Frustrating spins 1/2 and 7/2 on a triangle with a dangling site on each vertex

Sites 1, 3, 5 have spin s = 1/2; sites 2, 4, 6 have spin s = 7/2. H = Σ J Sᵢ·Sⱼ over 6 bonds:
J = 3 on 1–2, 2–3
J = 1 on 1–4, 2–5, 3–6
J = x on 1–3
As x rises from 0, bound the first point x* at which the ground state's total spin changes.

Bounds are rounded outwards (lower ones down, upper ones up), and the intercepts and slopes of the states' lines are rounded up.

Write H = A + xB. For x ≤ 0, Lieb–Mattis applies to the sublattices {1,3,5} and {2,4,6}, of spins 3×1/2 = 3/2 and 3×7/2 = 21/2, so S = 9. Let E be the lowest energy with S = 9, and F that of the other 12 sectors. Certified diagonalization (<0.1 s) gives, at x = 0:
S | multiplets | energy ≥ | slope ⟨B⟩ ≤
5 | 52 | −17.258 | 0.226
6 | 44 | −17.609 | 0.229
7 | 36 | −17.953 | 0.234
8 | 28 | −18.293 | 0.239
9 | 20 | −18.627 | 0.245
10 | 12 | −14.829 | 0.245
11 | 5 | −0.799 | 0.251
12 | 1 | 15.749 | 0.251
The 5 sectors left out have energy ≥ −16.902.

Split B into solvable pieces:
  S₁·S₃ ≥ −(1/2)×(1/2 + 1) = −0.75
So B ≥ −0.75. By Weyl, F ≥ −18.293 − 0.75x while E's state at x = 0 gives E ≤ −18.626 + 0.245x, so x* ≥ 0.333/0.995 ≥ 0.334.

E and F are concave, so they lie above their chords and below their states' lines ⟨A⟩ + x⟨B⟩. The spin holds while one of E's lines is under F's chords, and has changed once one of F's lines is under E's chords.
x = 2: E ≥ −18.141 with line −18.624 + 0.243x, and F ≥ −17.819 (S = 8) with line −18.288 + 0.236x.
  [0, 2] is safe: at worst, at 2, −18.138 < −17.819.

So S = 9 for every x up to 2, and x* is larger, if it exists. Classical spins start to cant near 10.5. Further diagonalization finds a ground state with S = 9 at x = 3, 5 and 10.